Beyond T2 with three-electron density matrices: borole (C₄H₅B) with C2–H2 at 2.2 Å, (6e, 7o)

The model geometry is planar C2v, with these bond lengths in Å: C1–C2, C3–C4 1.34; C1–C4 1.49; B–C2, B–C3 1.58; C1–H1, C4–H5 1.08; C2–H2, C3–H4 1.08; B–H3 1.17. Angles: C3–B–C2 103°, H2–C2–B 130°, H1–C1–C2 127°. From there C2–H2 is set to 2.2 Å, the pieces moving rigidly. H is the Coulomb Hamiltonian of 6 electrons in the 7 natural orbitals of a ¹A′ CASSCF/6-31G solution, with 14 inner orbitals (14 a′) kept full. This finite model is defined by its integrals in double precision, and its lower bounds say nothing about the continuum.

Orbitals (Cs labels; main atomic weights; outer means beyond the valence shells):
1 (a″): π(C–C); C4 2p 32%, C1 2p 24%, C3 2p 23%
2 (a″): π(C1–C2, C3–C4); C2 2p 35%, C3 2p 26%, C1 2p 23%
3 (a′): σ(C2–H2); H2 1s 51%, C2 2p 37%
4 (a′): σ*(C2–H2); H2 1s 48%, C2 2p 38%
5 (a″): mixed π; C2 2p 28%, C1 2p 25%, C3 2p 22%
6 (a″): π*(C–C); C4 2p 34%, C1 2p 27%, C3 2p 21%
7 (a″): outer C2 p

The determinant Φ with occupations |2220000⟩ lies at −178.7376 hartree. E is H's lowest singlet eigenvalue, in millihartree (mEh) from there, and −E will be called the correlation energy. How much of the gap that the two-electron conditions leave do the four three-electron conditions close, and which of them matter?

Energy bounds are rounded outwards (lower ones down, upper ones up). The gaps and percentages that follow come from the printed numbers, except the last sentence's shares, which are rounded to add up to 100%.

⟨H⟩ is linear in the one- and two-electron density matrices (the moments), so its minimum under conditions that every state obeys is a lower bound, here certified in interval arithmetic. The minimizing moments are called the optimum. With annihilators a, occupations n = a†a and their total N, ⟨B†B⟩ ≥ 0 for any linear combination B of monomials aa (D), a†a† (Q) or a†a (G). For aaa (T1) or a†aa (T2), the three-electron terms cancel in ⟨B†B + BB†⟩ ≥ 0. The moments are spin-invariant, and obey the sum rules ⟨X(N − 6)⟩ = ⟨XS_z⟩ = 0 for X = 1 or a†a.

Full CI (260 ¹A′ functions) gives a state Ψ with the leading weights |2220000⟩ 0.749, |2202000⟩ 0.129, |1120110⟩ 0.036, |2020200⟩ 0.031, |2111100⟩ 0.0094, |0220200⟩ 0.0083. Ψ proves E ≤ −147.7237 and is numerically exact, so a lower bound's gap to that is its own slack. With two-electron moments alone:
conditions | E ≥ | gap | gap over −E | seconds
DQG | −154.31 | 6.5863 | 4.5% | 0.1
DQG+T1 | −149.99 | 2.2663 | 1.5% | 0.2
DQG+T1+T2 | −147.947 | 0.2233 | 0.15% | 1.7

T1 and T2 each ask only that a sum of two squares be positive. With three-electron moments as further unknowns, each square can be held positive alone: ⟨B†B⟩ ≥ 0 for B of type aaa (D3) and a†a†a† (Q3), which add up to T1, and a†aa (E3) and a†a†a (F3), which add up to T2. The sum rules, now also with X = a†a†aa, tie the 20 electron triples to the 15 pairs. The unknowns grow from 365 to 3,903, and the new conditions are matrices of these sizes, by spatial symmetry.
operators | a′ | a″
D3, Q3, spin 1/2 | 52 | 60
D3, Q3, spin 3/2 | 20 | 15
E3, F3, spin 1/2 | 158 | 185
E3, F3, spin 3/2 | 72 | 75

Each line below adds some of them to DQG+T1+T2. An eigenvalue is the least value of a condition's mean square over B with coefficients of norm 1, and the last column has those below −10⁻⁵ of the conditions left out, at the optimum found. That optimum is uncertified. Its three-electron moments do not enter ⟨H⟩ and need not be unique, so one violated inequality can sometimes be mended at no cost, even where the whole condition cannot.
added | E ≥ | gap over −E | share of the DQG+T1+T2 gap closed | seconds | eigenvalues
D3 and Q3 | −147.943 | 0.15% | 1.8% | 50 | E3 −0.0033, F3 −0.0036
E3 | −147.7409 | 0.012% | 92% | 65 | D3 −0.00002, Q3 −0.00038, F3 −0.00045
F3 | −147.7903 | 0.045% | 70% | 57 | D3 −0.00052, Q3 −0.00001, E3 −0.00064
E3 and F3 | −147.7328 | 0.0062% | 96% | 42 | –
all four | −147.7320 | 0.0056% | 96% | 49 | –

With D3 and Q3, the optimum violates F3, for example on orbitals 1 [π(C–C)], 2 [π(C1–C2, C3–C4)], 3 [σ(C2–H2)], 5 [mixed π] and 6 [π*(C–C)]. Take B₁ = a†₃↑a†₆↑a₁↓, B₂ = a†₃↑a†₅↑a₂↓, B₃ = a†₂↑a†₃↑a₅↓ and B₄ = a†₁↑a†₃↑a₆↓.
rounded mean of | Ψ | optimum
B₁†B₁ = n₁↓(1−n₃↑)(1−n₆↑) = n₁↓ − n₁↓n₃↑ − n₁↓n₆↑ + n₁↓n₃↑n₆↑ | 0.1429 | 0.1427
B₂†B₂ = n₂↓(1−n₃↑)(1−n₅↑) | 0.1334 | 0.1345
B₃†B₃ = (1−n₂↑)(1−n₃↑)n₅↓ | 0.0082 | 0.0088
B₄†B₄ = (1−n₁↑)(1−n₃↑)n₆↓ | 0.0033 | 0.0028
B₁†B₂ = −(1−n₃↑)a†₁↓a†₅↑a₆↑a₂↓ | −0.0055 | −0.0043
B₁†B₃ = (1−n₃↑)a†₁↓a†₂↑a₆↑a₅↓ | 0.0173 | 0.0166
B₁†B₄ = (1−n₃↑)a†₁↑a†₁↓a₆↓a₆↑ | −0.0122 | −0.0130
B₂†B₃ = (1−n₃↑)a†₂↑a†₂↓a₅↓a₅↑ | −0.0280 | −0.0314
B₂†B₄ = (1−n₃↑)a†₁↑a†₂↓a₆↓a₅↑ | 0.0169 | 0.0164
B₃†B₄ = −(1−n₃↑)a†₁↑a†₅↓a₆↓a₂↑ | −0.0046 | −0.0036
For B = B₁ − 2B₂ − 5B₃ + 5B₄, the last column gives ⟨B†B⟩ = 0.1427 + 4×0.1345 + 25×0.0088 + 25×0.0028 + 4×0.0043 − 10×0.0166 − 10×0.0130 − 20×0.0314 − 20×0.0164 + 50×0.0036 = −0.0841, against 0.0230 in Ψ. T2 lets this pass, because the optimum's ⟨BB†⟩ is about 34, which makes up for it. Imposing this 4×4 block alone gains next to nothing.

With E3, the optimum violates F3, for example on orbitals 1 [π(C–C)], 2 [π(C1–C2, C3–C4)], 4 [σ*(C2–H2)], 5 [mixed π] and 6 [π*(C–C)]. Take B₁ = a†₆↑a†₆↓a₄↓, B₂ = a†₅↑a†₅↓a₄↓, B₃ = a†₂↑a†₂↓a₄↓ and B₄ = a†₁↑a†₁↓a₄↓.
rounded mean of | Ψ | optimum
B₁†B₁ = n₄↓(1−n₆↑)(1−n₆↓) = n₄↓ − n₄↓n₆↑ − n₄↓n₆↓ + n₄↓n₆↑n₆↓ | 0.14284 | 0.14287
B₂†B₂ = n₄↓(1−n₅↑)(1−n₅↓) | 0.13358 | 0.13355
B₃†B₃ = (1−n₂↑)(1−n₂↓)n₄↓ | 0.00756 | 0.00740
B₄†B₄ = (1−n₁↑)(1−n₁↓)n₄↓ | 0.00288 | 0.00272
B₁†B₂ = n₄↓a†₅↑a†₅↓a₆↓a₆↑ | 0.00354 | 0.00350
B₁†B₃ = n₄↓a†₂↑a†₂↓a₆↓a₆↑ | −0.01276 | −0.01263
B₁†B₄ = n₄↓a†₁↑a†₁↓a₆↓a₆↑ | −0.01215 | −0.01217
B₂†B₃ = n₄↓a†₂↑a†₂↓a₅↓a₅↑ | −0.02800 | −0.02802
B₂†B₄ = n₄↓a†₁↑a†₁↓a₅↓a₅↑ | −0.01454 | −0.01433
B₃†B₄ = n₄↓a†₁↑a†₁↓a₂↓a₂↑ | 0.00376 | 0.00351
For B = B₁ + 2B₂ + 6B₃ + 8B₄, the last column gives ⟨B†B⟩ = 0.14287 + 4×0.13355 + 36×0.00740 + 64×0.00272 + 4×0.00350 − 12×0.01263 − 16×0.01217 − 24×0.02802 − 32×0.01433 + 96×0.00351 = −0.00881, against 0.02396 in Ψ. T2 lets this pass, because the optimum's ⟨BB†⟩ is about 72, which makes up for it. Imposing this 4×4 block alone gains next to nothing.

With F3, the optimum violates E3, for example on orbitals 3 [σ(C2–H2)], 4 [σ*(C2–H2)], 5 [mixed π], 6 [π*(C–C)] and 7 [outer C2 p]. Take B₁ = a†₃↓a₇↑a₆↑ and B₂ = a†₄↓a₇↑a₅↑.
rounded mean of | Ψ | optimum
B₁†B₁ = (1−n₃↓)n₆↑n₇↑ = n₆↑n₇↑ − n₃↓n₆↑n₇↑ | 0.000011 | 0.000033
B₂†B₂ = (1−n₄↓)n₅↑n₇↑ | 0.000038 | −0.000003
B₁†B₂ = −n₇↑a†₄↓a†₆↑a₅↑a₃↓ | 0.000000 | −0.000040
The last column's −0.000003 for B₂ is already impossible, and the cross term makes it worse. For B = B₁ + B₂, ⟨B†B⟩ = 0.000033 − 0.000003 − 2×0.000040 = −0.000050, against 0.000049 in Ψ. T2 lets this pass, because the optimum's ⟨BB†⟩ is about 0.95, which makes up for it. Imposing this 2×2 block alone gains next to nothing.

The optima can be compared with Ψ. In this selection, n with no arrow counts both spins, and S is an orbital's spin.
rounded mean of | Ψ | all four | DQG+T1+T2 | DQG
n₁ | 1.917 | 1.917 | 1.916 | 1.919
n₂ | 1.850 | 1.850 | 1.848 | 1.822
n₃ | 1.693 | 1.693 | 1.693 | 1.688
n₄ | 0.307 | 0.307 | 0.307 | 0.318
n₅ | 0.153 | 0.153 | 0.154 | 0.170
n₆ | 0.078 | 0.078 | 0.078 | 0.078
n₇ | 0.003 | 0.003 | 0.003 | 0.005
a†₄↑a†₄↓a₃↓a₃↑ | −0.350 | −0.350 | −0.349 | −0.353
a†₅↑a†₅↓a₂↓a₂↑ | −0.183 | −0.183 | −0.183 | −0.184
a†₅↑a†₅↓a₁↓a₁↑ | −0.097 | −0.097 | −0.097 | −0.100
S₅·S₆ | −0.031 | −0.031 | −0.031 | −0.031
S₁·S₂ | −0.031 | −0.031 | −0.030 | −0.031

So −147.7320 ≤ E ≤ −147.7237. The three-electron conditions divide the gap by about 0.2233/0.0083 = 27, for 29 times the run time. What is left is the sum of the certificate's squares in Ψ. In the one found, before rounding, E3 holds 61%, F3 holds 34% and D3 holds 5%.